Metropolis dynamics of a binary source with two bits of memory

A doubly infinite stationary sequence of bits continues with a 1 after 00, 01, 10 and 11 with probabilities 1/2, 1/2, 2/3 and 3/4. Each site flips at the rate min(1, new probability/old probability). Bound the generator's gap Δ in equilibrium.

All bounds are rounded outwards (lower ones down, upper ones up), and the certificate's g − Σa is rounded down. The percentage width comes from the printed bounds, as does the percentage after “at least”, which is rounded down.

Minus the generator is H = Σhᵢ, where hᵢ flips site i (the dot), and is a projector times the sum g of its two rates:
context | 0 → 1 | 1 → 0 | g
00·00 | 2/3 | 1 | 5/3
00·01 10·00 | 1 | 3/4 | 7/4
00·10 01·00 | 1/2 | 1 | 3/2
00·11 11·00 | 1 | 2/3 | 5/3
01·01 10·10 | 1 | 1 | 2
01·10 | 9/16 | 1 | 25/16
01·11 11·10 | 1 | 16/27 | 43/27
10·01 | 1 | 3/8 | 11/8
10·11 11·01 | 1 | 1/3 | 4/3
11·11 | 1 | 16/81 | 97/81

Path coupling gives Δ ≥ κ if a one-site difference between two copies always heals faster, by κ, than it spreads. It spreads to a neighbour at the difference of that neighbour's two flip rates. The worst contexts, one for each net rate:
context | healing rate | spreading rates at offsets −2,−1,1,2 | net
0011·1100 | 97/81 | 1/3, 11/27, 11/27, 1/3 | −23/81
1011·1111 | 97/81 | 2/3, 11/27, 11/81, 32/81 | −11/27
0111·1101 | 97/81 | 11/27, 11/81, 11/27, 2/3 | −34/81
0011·1101 | 97/81 | 1/3, 11/27, 11/27, 2/3 | −50/81
1011·1101 | 97/81 | 2/3, 11/27, 11/27, 2/3 | −77/81
So it fails.

On 2 free sites (in parentheses) between fixed ones, the slowest blocks of H are
01(00,01,10,11)01 (and 1 more with this spectrum): [[72,−48,−24,0], [−18,45,0,−27], [−48,0,96,−48], [0,−48,−16,64]]/48, characteristic polynomial x(96x³ − 554x² + 1001x − 578), eigenvalues 0, 1.35, 1.55, 2.86
01(00,01,10,11)11 (and 1 more with this spectrum): [[162,−81,−81,0], [−27,108,0,−81], [−81,0,162,−81], [0,−48,−16,64]]/81, characteristic polynomial x(243x³ − 1488x² + 2776x − 1610), eigenvalues 0, 1.21, 1.72, 3.20
10(00,01,10,11)11 (and 1 more with this spectrum): [[432,−216,−216,0], [−144,360,0,−216], [−81,0,297,−216], [0,−72,−128,200]]/216, characteristic polynomial x(648x³ − 3867x² + 7177x − 4234), eigenvalues 0, 1.34, 1.62, 3.01
11(00,01,10,11)11: [[162,−81,−81,0], [−27,108,0,−81], [−27,0,108,−81], [0,−16,−16,32]]/81, characteristic polynomial x(3x − 4)(243x² − 906x + 710), eigenvalues 0, 1.12, 4/3, 2.61

On 3 free sites, the slowest blocks of H are
01(000,001,010,011,100,101,110,111)11 (and 1 more with this spectrum): [[3240,−1296,−1296,0,−648,0,0,0], [−864,3456,0,−1296,0,−1296,0,0], [−486,0,2511,−1296,0,0,−729,0], [0,−432,−768,2496,0,0,0,−1296], [−1296,0,0,0,3888,−1296,−1296,0], [0,−1296,0,0,−432,3024,0,−1296], [0,0,−1296,0,−432,0,3024,−1296], [0,0,0,−768,0,−256,−256,1280]]/1296, eigenvalues 0, 1.09, 1.38, 1.87, 2.59, …
11(000,001,010,011,100,101,110,111)11: [[1944,−648,−648,0,−648,0,0,0], [−432,1728,0,−648,0,−648,0,0], [−243,0,1539,−648,0,0,−648,0], [0,−216,−384,1248,0,0,0,−648], [−432,0,0,0,1728,−648,−648,0], [0,−216,0,0,−216,1080,0,−648], [0,0,−384,0,−216,0,1248,−648], [0,0,0,−128,0,−128,−128,384]]/648, eigenvalues 0, 0.994, 1.32, (62 − 7√7)/27, 2.46, …

A short certificate, checked exactly, is M = 0.5{h₁,h₂} + 0.5{h₂,h₃} + {h₁,h₃} + ΣᵢΣ_P aᵢ(P) g(P) Pᵢ ≥ 0, where h = Σg(P) P, with one projector P for each context:
context | g | a₁, a₂, a₃ | g − Σa
00·00 | 5/3 | 0.4, 0.2, 0.37 | 0.696
00·01 | 7/4 | 0.4, 0, 0.66 | 0.69
00·10, 01·00 | 3/2 | 0.4, 0, 0.41 | 0.69
00·11 | 5/3 | 0.25, 0.2, 0.52 | 0.696
01·01 | 2 | 0.7, 0, 0.61 | 0.69
01·10 | 25/16 | 0.45, −0.04, 0.46 | 0.6925
01·11 | 43/27 | 0.4, 0.05, 0.45 | 0.692
10·00 | 7/4 | 0.6, 0, 0.46 | 0.69
10·01 | 11/8 | 0.2, 0.33, 0.15 | 0.695
10·10 | 2 | 0.6, 0, 0.71 | 0.69
10·11 | 4/3 | 0.2, −0.05, 0.49 | 0.693
11·00 | 5/3 | 0.6, 0.15, 0.22 | 0.696
11·01 | 4/3 | 0.5, 0, 0.14 | 0.693
11·10 | 43/27 | 0.5, 0.05, 0.35 | 0.692
11·11 | 97/81 | 0.2, 0.15, 0.15 | 0.697
The anticommutators have total weight 1 at each distance up to 2, as in H², and farther terms commute and have products ≥ 0. So the translates of M add up to at most H² − 0.69H, and Δ ≥ 0.69.

The transfer matrix on 00, 01, 10, 11 is [[6,6,0,0], [0,0,6,6], [4,8,0,0], [0,0,3,9]]/12. From (2x − 1)(x − 1)(12x² + 3x − 1) = 0 its top eigenvalue is 1, with left vector (2, 3, 3, 6) and right (1, 1, 1, 1). So P(000) = 1/14, P(001) = 1/14, P(010) = 3/28, P(011) = 3/28, P(100) = 1/14, P(101) = 1/7, P(110) = 3/28, P(111) = 9/28.

Upper bounds. A test function Σₓe^(ikx)uₓ gives Δ ≤ f/S, its Dirichlet form over its variance, per site. Below, [w] is 1 where the string w occurs and 0 elsewhere. For u = [0] at k = 0, f sums probability × rate × |change|² over one direction of each move that contributes: 0(1→0)10 3/112 × 1 × 1; 00(1→0)00 1/84 × 1 × 1; 00(1→0)01 1/42 × 3/4 × 1; 00(1→0)11 3/112 × 2/3 × 1; 10(1→0)00 1/42 × 3/4 × 1; 10(1→0)01 1/21 × 3/8 × 1; 10(1→0)11 3/56 × 1/3 × 1; 01(1→0)0 3/112 × 1 × 1; 01(1→0)10 9/448 × 1 × 1; 01(1→0)11 27/448 × 16/27 × 1; 11(1→0)00 3/112 × 2/3 × 1; 11(1→0)01 3/56 × 1/3 × 1; 11(1→0)10 27/448 × 16/27 × 1; 11(1→0)11 81/448 × 16/81 × 1. S is the Fourier sum of the covariances at all distances, and both come from unrounded values. The best few distinct bounds from each length of string, with k the best multiple of π/2 or π/3 for each u:
u | mean | covariance at distance 0, 1, … | k | S | f | Δ ≤
[0] | 5/14 | 45/196, 3/196, 5/98 | 0 | 141/343 | 61/192 | 0.773
[01] | 3/14 | 33/196, −9/196, 5/196 | π | 39/112 | 85/192 | 595/468
[11] | 3/7 | 12/49, 27/196, 45/784 | 0 | 261/343 | 71/112 | 0.834
[101] | 1/7 | 6/49, −1/49, 4/147 | π | 1/4 | 137/448 | 137/112
[111] | 9/28 | 171/784, 27/196, 243/3136 | 0 | 2151/2744 | 313/448 | 0.892
[1111] | 27/112 | 0.183, 0.123, 243/3136, 0.0436 | 0 | 0.747 | 165/224 | 0.987
Optimizing u on 3, 4, 5, 7, 9 sites (4, 8, 16, 64, 256 parameters, 0.6 s) gives Δ ≤ 0.7382, 0.7378, 0.7349, 0.7348, 0.7347 at k = 0.

Lower bounds. Let εₘ be the least nonzero level of m consecutive terms with the worst fixed boundary. Terms more than 2 apart commute, so their products are ≥ 0, and ‖h‖ ≤ 2. Squaring the block and adding its translates, as Knabe did, then gives Δ ≥ (mεₘ − 2² × 2)/(m − 2), which no length below makes positive. More flexibly, a semidefinite program makes Σᵢⱼhᵢhⱼ/(m − |i − j|) − γΣhᵢ/m + Y⊗1 − 1⊗Y ≥ 0 on the block, where Y acts on the excited states of m − 1 terms, within each class of strings that they connect. Over all translates Y cancels and only distant products are missing, so H² ≥ γH and Δ ≥ γ.
m | largest matrix | εₘ ≥ | that boundary | unknowns in Y | γ | seconds
3 | 8 | 0.9938 | 11…11 | 96 | 0.710 | 0.07
4 | 16 | 0.9395 | 11…11 | 448 | 0.718 | 0.1
5 | 32 | 0.8898 | 11…11 | 1920 | 0.7323 | 2
6 | 64 | 0.8606 | 11…11 | – | not run | 0.06
7 | 128 | 0.8365 | 11…11 | – | not run | 0.2
8 | 256 | 0.8199 | 11…11 | – | not run | 0.6

What mattered at m = 5. Each version of that inequality is limited by a worst block state (uncertified), whose products at distance 0, 1, … add up to about the best γ, in units of its energy. With Y = 0 it has 19.1, 13.4, 35.0, 13.4, 19.1% of its energy on successive terms, whereas Y forces equal shares.
version | % of its energy in the leading contexts | products by distance | γ
Y = 0 | 11·11: 47, 01·11: 11, 11·10: 11, 10·11: 8, the rest: 23 | 1.371, −0.147, −0.597, 0.0001, 0.002 | 0.628
no products beyond distance 2 | 11·11: 32, 01·11: 12, 11·10: 12, 10·11: 7, the rest: 37 | 1.445, −0.122, −0.606 | 0.716
full | 11·11: 27, 01·11: 13, 11·10: 13, 10·11: 7, the rest: 40 | 1.472, −0.124, −0.622, 0.002, 0.005 | 0.7323

So 0.7323 ≤ Δ ≤ 0.7347, a width of 0.33% of the upper bound. The level ε₈ exceeds Δ by at least 11%.